Effective mass along ∇z from the ground state's density, in a tetragonal lattice with space group P4/nmm

In the infinite continuum, H = −∇² + (∇²√ρ)/√ρ has ground state √ρ, where

ρ = 1 − 0.25 C₁ − 0.35 C₂
C₁ = sin x sin z + sin y sin z
C₂ = cos 2x cos z + cos 2y cos z

The coordinates are the phases of the reciprocal basis vectors, in which ∇² = ∂x² + ∂y² + 1.5∂z². For small k along ∇z the lowest band is φ|k|². Bound φ = m/m*, which is also a mean-field condensate's superfluid fraction at this density.

Bounds are rounded outwards (lower ones down, upper ones up). Percentages come from the printed numbers.

For periodic u, the state √ρ exp(iκ(z + u)) has energy κ²J, where J = ⟨ρ|∇(z + u)|²⟩ is a mean over the cell. The best u is exact to order κ², so φ = min J/1.5. Subdividing the cell proves 0.13 ≤ ρ ≤ 1.87, so φ ≥ 0.13. By Cauchy–Schwarz, any conserved current also gives a lower bound. A uniform one gives φ ≥ 1/⟨1/ρ⟩ ≥ 0.88, and straight streamlines (Leggett) the mean of each line's harmonic mean, φ ≥ 0.89. At fixed z, ρ averages to 1, so no u(z) improves on φ ≤ 1.

Any u has a residual r = ∇·ρ∇(z + u), and correcting it would lower J by exactly ⟨r (−∇·ρ∇)⁻¹ r⟩. Replacing ρ there by its extremes puts the minimum between J − R/0.13 and J − R/1.87, where R = ⟨r (−∇²)⁻¹ r⟩. These 13 waves are needed, with −∇²f = tf:

wave | t | mean square
f₁ = sin x cos z + sin y cos z | 2.5 | 1/2
f₂ = cos 2x sin z + cos 2y sin z | 5.5 | 1/2
f₃ = sin x + sin y | 1 | 1
f₄ = cos 2x sin y + sin x cos 2y | 5 | 1/2
f₅ = sin 2z | 6 | 1/2
f₆ = sin x cos 2z + sin y cos 2z | 7 | 1/2
f₇ = sin x sin y sin 2z | 8 | 1/8
f₈ = sin 3x + sin 3y | 9 | 1
f₉ = cos 2x sin 2z + cos 2y sin 2z | 10 | 1/2
f₁₀ = cos 2x sin y cos 2z + sin x cos 2y cos 2z | 11 | 1/4
f₁₁ = cos 2x cos 2y sin 2z | 14 | 1/8
f₁₂ = sin 3x cos 2z + sin 3y cos 2z | 15 | 1/2
f₁₃ = cos 4x sin 2z + cos 4y sin 2z | 22 | 1/2

∇z·∇C₁ = 1.5 f₁ and ∇z·∇C₂ = −1.5 f₂. So u = 0 has r = −0.375 f₁ + 0.525 f₂ and R = 0.375²×(1/2)/2.5 + 0.525²×(1/2)/5.5 ≈ 0.05318, giving 0.727 ≤ φ ≤ 0.982, which gains nothing from below. Next vary u in f₁ and f₂.

−∇·(C₁∇f₁) = (3/2) f₅ + 4 f₇ − (5/4) f₉
−∇·(C₂∇f₁) = (1/4) f₃ + (1/2) f₄ − (1/2) f₆ + (3/4) f₈ + 2 f₁₀ + (3/2) f₁₂
−∇·(C₁∇f₂) = −(1/2) f₃ + 2 f₄ + (5/4) f₆ + (3/2) f₈ − (7/2) f₁₀ − (9/4) f₁₂
−∇·(C₂∇f₂) = (3/2) f₅ + 7 f₁₁ + (11/4) f₁₃

With coefficients c₁ and c₂, J = 1.5 + 0.375 c₁ − 0.525 c₂ + 1.25 c₁² + 2.75 c₂². Near its minimum, u = −0.15 f₁ + 0.1 f₂ has J ≈ 1.4469 and
r = −0.025 f₂ − 0.025625 f₃ + 0.02375 f₄ − 0.00375 f₅ + 0.0575 f₆ − 0.15 f₇ − 0.001875 f₈ + 0.046875 f₉ − 0.1925 f₁₀ + 0.245 f₁₁ − 0.135 f₁₂ + 0.09625 f₁₃.
Then R ≈ 0.00367 (its largest parts being 23% from f₁₀, 18% from f₃ and 17% from f₁₂), so 0.945 ≤ φ ≤ 0.964. The best u has the symmetry of ∇z·∇ρ, and all such waves up to a cutoff give:

symmetrized waves in u | J/1.5 ≤ | φ ≥ | φ ≤ | width/(1 − φ) | time
6 with t ≤ 5.5 | 0.965 | 0.949 | 0.964 | 39% | 0.1 s
14 with t ≤ 10.5 | 0.964 | 0.952 | 0.963 | 29% | 1 ms
31 with t ≤ 19.5 | 0.9622 | 0.9601 | 0.9621 | 5.2% | 2 ms
69 with t ≤ 37.5 | 0.96184 | 0.96165 | 0.96183 | 0.47% | 3 ms
153 with t ≤ 65.5 | 0.961804 | 0.961790 | 0.961803 | 0.034% | 3 ms
337 with t ≤ 118 | 0.96180099 | 0.96180036 | 0.96180095 | 0.0015% | 10 ms

So 1.03971616 ≤ m*/m ≤ 1.03971681. Second order in ρ − 1 gives 1 − 0.05318/1.5, which is provably too high, by about 7.2% of 1 − φ. Along ∇x, φ lies in [0.9697, 0.9698], so that direction is lighter.

Changing the modulation gives:

ρ | second order | certified φ
1 − 0.125 C₁ − 0.175 C₂ | 0.9911 | [0.9909, 0.9910]
1 − 0.35 C₂ | 0.9833 | [0.9826, 0.9827]
1 − 0.25 C₁ | 0.9813 | [0.9807, 0.9808]